Low levels of a Cornell potential with a softened coupling for charmonium, bounded by tangent power laws

In the continuum in three dimensions, H = −0.625∇² + V(r), in GeV and GeV⁻¹, for two quarks of mass 1.6, with V(r) = −0.6(1 − e^(−r))/r + 0.16r. A level (n,ℓ) has n radial nodes and angular momentum ℓ. Bound (0,0), (0,1), (1,0), (1,1), (2,0), (1,2), (0,4), (1,3) and (3,0), with errors relative to each level's kinetic energy.

Bounds are rounded outwards (lower ones down, upper ones up). Errors and gaps come from the printed numbers.

Here V′ = 0.16 + 0.6(1 − e^(−r))/r² − 0.6e^(−r)/r is positive, and V″ = 0.6(2 + 2r + r²)e^(−r)/r³ − 1.2/r³. If V is a convex function of h(r), each tangent c + a h lies below V and bounds every level from below, by min–max. Concavity gives upper bounds. Any contact radius t is valid. The tables round the best t, and give the tangent's a and c, the level in the potential a h, and the bound that results. Errors are measured from the middle of the node count's intervals, in the last table.

For h = −1/r, rV″ + 2V′ = 0.32 + 0.6e^(−r) is positive, so V is convex in h. Then a = 0.04(15 + 4t²) − 0.6(1 + t)e^(−t) and c = 0.32t − 0.6e^(−t). The Coulomb levels give E ≥ c − 0.4a²/N², with N = n + ℓ + 1. This is best where t³V′ = 0.04t(15 + 4t²) − 0.6t(1 + t)e^(−t) equals 1.25N².
level | N | t | a | c | level of a h | lower | error
(0,0) | 1 | 1.67 | 0.7447 | 0.4215 | −0.2218 | 0.199 | 53%
(0,1) | 2 | 2.8 | 1.7158 | 0.8595 | −0.2944 | 0.565 | 29%
(1,0) | 2 | 2.8 | 1.7158 | 0.8595 | −0.2944 | 0.565 | 75%
(1,1) | 3 | 3.9 | 2.974 | 1.2359 | −0.3931 | 0.842 | 54%
(2,0) | 3 | 3.9 | 2.974 | 1.2359 | −0.3931 | 0.842 | 82%
(1,2) | 4 | 4.8 | 4.2578 | 1.5311 | −0.4532 | 1.077 | 43%
(0,4) | 5 | 5.6 | 5.603 | 1.7898 | −0.5023 | 1.287 | 13%
(1,3) | 5 | 5.6 | 5.603 | 1.7898 | −0.5023 | 1.287 | 36%
(3,0) | 4 | 4.8 | 4.2578 | 1.5311 | −0.4532 | 1.077 | 85%

For h = r², rV″ − V′ = −1.8/r² − 0.16 + (1.8/r² + 1.8/r + 0.6)e^(−r) is negative, so V is concave in h. Then a = 0.02(15 + 4t²)/t³ − 0.3(1 + t)e^(−t)/t³ and c = −0.9/t + 0.08t + (0.9/t + 0.3)e^(−t). The oscillator gives E ≤ c + M√(0.625a), with M = 4n + 2ℓ + 3. This is best where t³V′ = 0.04t(15 + 4t²) − 0.6t(1 + t)e^(−t) equals 0.3125M².
level | M | t | a | c | level of a h | upper | error
(0,0) | 3 | 2.3 | 0.05128 | −0.1380 | 0.5371 | 0.400 | 26%
(0,1) | 5 | 3.4 | 0.03004 | 0.0261 | 0.6851 | 0.712 | 15%
(1,0) | 7 | 4.3 | 0.022107 | 0.1416 | 0.8228 | 0.965 | 28%
(1,1) | 9 | 5.2 | 0.017445 | 0.2455 | 0.9398 | 1.186 | 22%
(2,0) | 11 | 6 | 0.014698 | 0.3311 | 1.0543 | 1.386 | 27%
(1,2) | 11 | 6 | 0.014698 | 0.3311 | 1.0543 | 1.386 | 18%
(0,4) | 11 | 6 | 0.014698 | 0.3311 | 1.0543 | 1.386 | 6.0%
(1,3) | 13 | 6.7 | 0.012928 | 0.4022 | 1.1686 | 1.571 | 14%
(3,0) | 15 | 7.4 | 0.011547 | 0.4706 | 1.2743 | 1.745 | 26%

For h = √r, rV″ + V′/2 = −0.9/r² + 0.08 + (0.9/r² + 0.9/r + 0.6)e^(−r) is positive, so V is convex in h. Then a = 0.08(15 + 4t²)/t^(3/2) − 1.2(1 + t)e^(−t)/t^(3/2) and c = −1.8/t − 0.16t + (1.8/t + 1.2)e^(−t). By scaling, E ≥ c + 0.625ε(1.6a)^(4/5), where ε is a node-count bound for −∇² + √r.
level | ε | t | a | c | level of a h | lower | error
(0,0) | 1.8333 | 2 | 0.704559 | −0.93580 | 1.26108 | 0.3252 | 3.2%
(0,1) | 2.3004 | 3.2 | 0.746176 | −1.00266 | 1.65673 | 0.6540 | 2.1%
(1,0) | 2.5506 | 3.8 | 0.76840 | −1.0442 | 1.8806 | 0.836 | 5.1%
(1,1) | 2.8543 | 4.7 | 0.80541 | −1.1206 | 2.1852 | 1.064 | 4.9%
(2,0) | 3.0511 | 5.3 | 0.83195 | −1.1799 | 2.3972 | 1.217 | 6.9%
(1,2) | 3.1203 | 5.5 | 0.841028 | −1.20103 | 2.47298 | 1.271 | 4.9%
(0,4) | 3.2123 | 5.8 | 0.854803 | −1.23377 | 2.57920 | 1.3454 | 1.8%
(1,3) | 3.3575 | 6.3 | 0.87806 | −1.2910 | 2.7543 | 1.463 | 4.6%
(3,0) | 3.4521 | 6.6 | 0.89214 | −1.3267 | 2.8682 | 1.541 | 8.2%

For h = r, V″ = 0.6(2 + 2r + r²)e^(−r)/r³ − 1.2/r³ is negative, so V is concave in h. Then a = 0.6/t² + 0.16 + (−0.6/t² − 0.6/t)e^(−t) and c = 0.6(2 + t)e^(−t)/t − 1.2/t. By scaling, E ≤ c + 0.625ε(1.6a)^(2/3), where ε is a node-count bound for −∇² + r.
level | ε | t | a | c | level of a h | upper | error
(0,0) | 2.3382 | 2.1 | 0.2444 | −0.4280 | 0.7815 | 0.354 | 8.2%
(0,1) | 3.3613 | 3.2 | 0.20856 | −0.3353 | 1.0107 | 0.676 | 4.4%
(1,0) | 4.088 | 4 | 0.19407 | −0.2835 | 1.1716 | 0.889 | 8.6%
(1,1) | 4.8845 | 4.9 | 0.18389 | −0.2386 | 1.3505 | 1.112 | 5.7%
(2,0) | 5.5206 | 5.6 | 0.1786657 | −0.21127 | 1.49729 | 1.287 | 7.2%
(1,2) | 5.6298 | 5.7 | 0.17805 | −0.2078 | 1.5234 | 1.316 | 3.9%
(0,4) | 5.7945 | 5.9 | 0.176911 | −0.20119 | 1.56127 | 1.3601 | 1.0%
(1,3) | 6.3322 | 6.5 | 0.1740411 | −0.1834 | 1.6877 | 1.505 | 2.8%
(3,0) | 6.7868 | 7 | 0.172156 | −0.1707 | 1.7957 | 1.625 | 5.7%

A validated node count gives the true levels. They are shown with the gap between the best bounds above, the uncertified kinetic energy and mean radius, and the local power 1 + rV″/V′ there:
level | E between | envelope gap | ⟨T⟩ | ⟨r⟩ | power
(0,0) | 0.33328 and 0.33329 | 11% | 0.254 | 2.16 | 0.61
(0,1) | 0.66112 and 0.66113 | 6.6% | 0.335 | 3.24 | 0.65
(1,0) | 0.8555 and 0.8556 | 14% | 0.387 | 4.04 | 0.71
(1,1) | 1.0861 and 1.0862 | 11% | 0.451 | 4.89 | 0.76
(2,0) | 1.2512 and 1.2513 | 14% | 0.500 | 5.58 | 0.80
(1,2) | 1.2959 and 1.2960 | 8.8% | 0.510 | 5.69 | 0.81
(0,4) | 1.35465 and 1.35466 | 2.8% | 0.522 | 5.88 | 0.82
(1,3) | 1.4890 and 1.4891 | 7.4% | 0.566 | 6.45 | 0.84
(3,0) | 1.5904 and 1.5905 | 14% | 0.601 | 6.93 | 0.86

Of the eight steps between these levels in order of energy, the envelopes prove (0,0) < (0,1), (0,1) < (1,0), (1,0) < (1,1), (1,1) < (2,0), (1,2) < (0,4), (0,4) < (1,3) and (1,3) < (3,0). Convexity in −1/r itself (Baumgartner–Grosse–Martin) puts (1,0) above (0,1), (2,0) above (1,1) and (1,3) above (0,4), in fact by 0.19, 0.17 and 0.13. Concavity in r² puts (2,0) below (1,2) and (1,2) below (0,4), in fact by 0.045 and 0.059.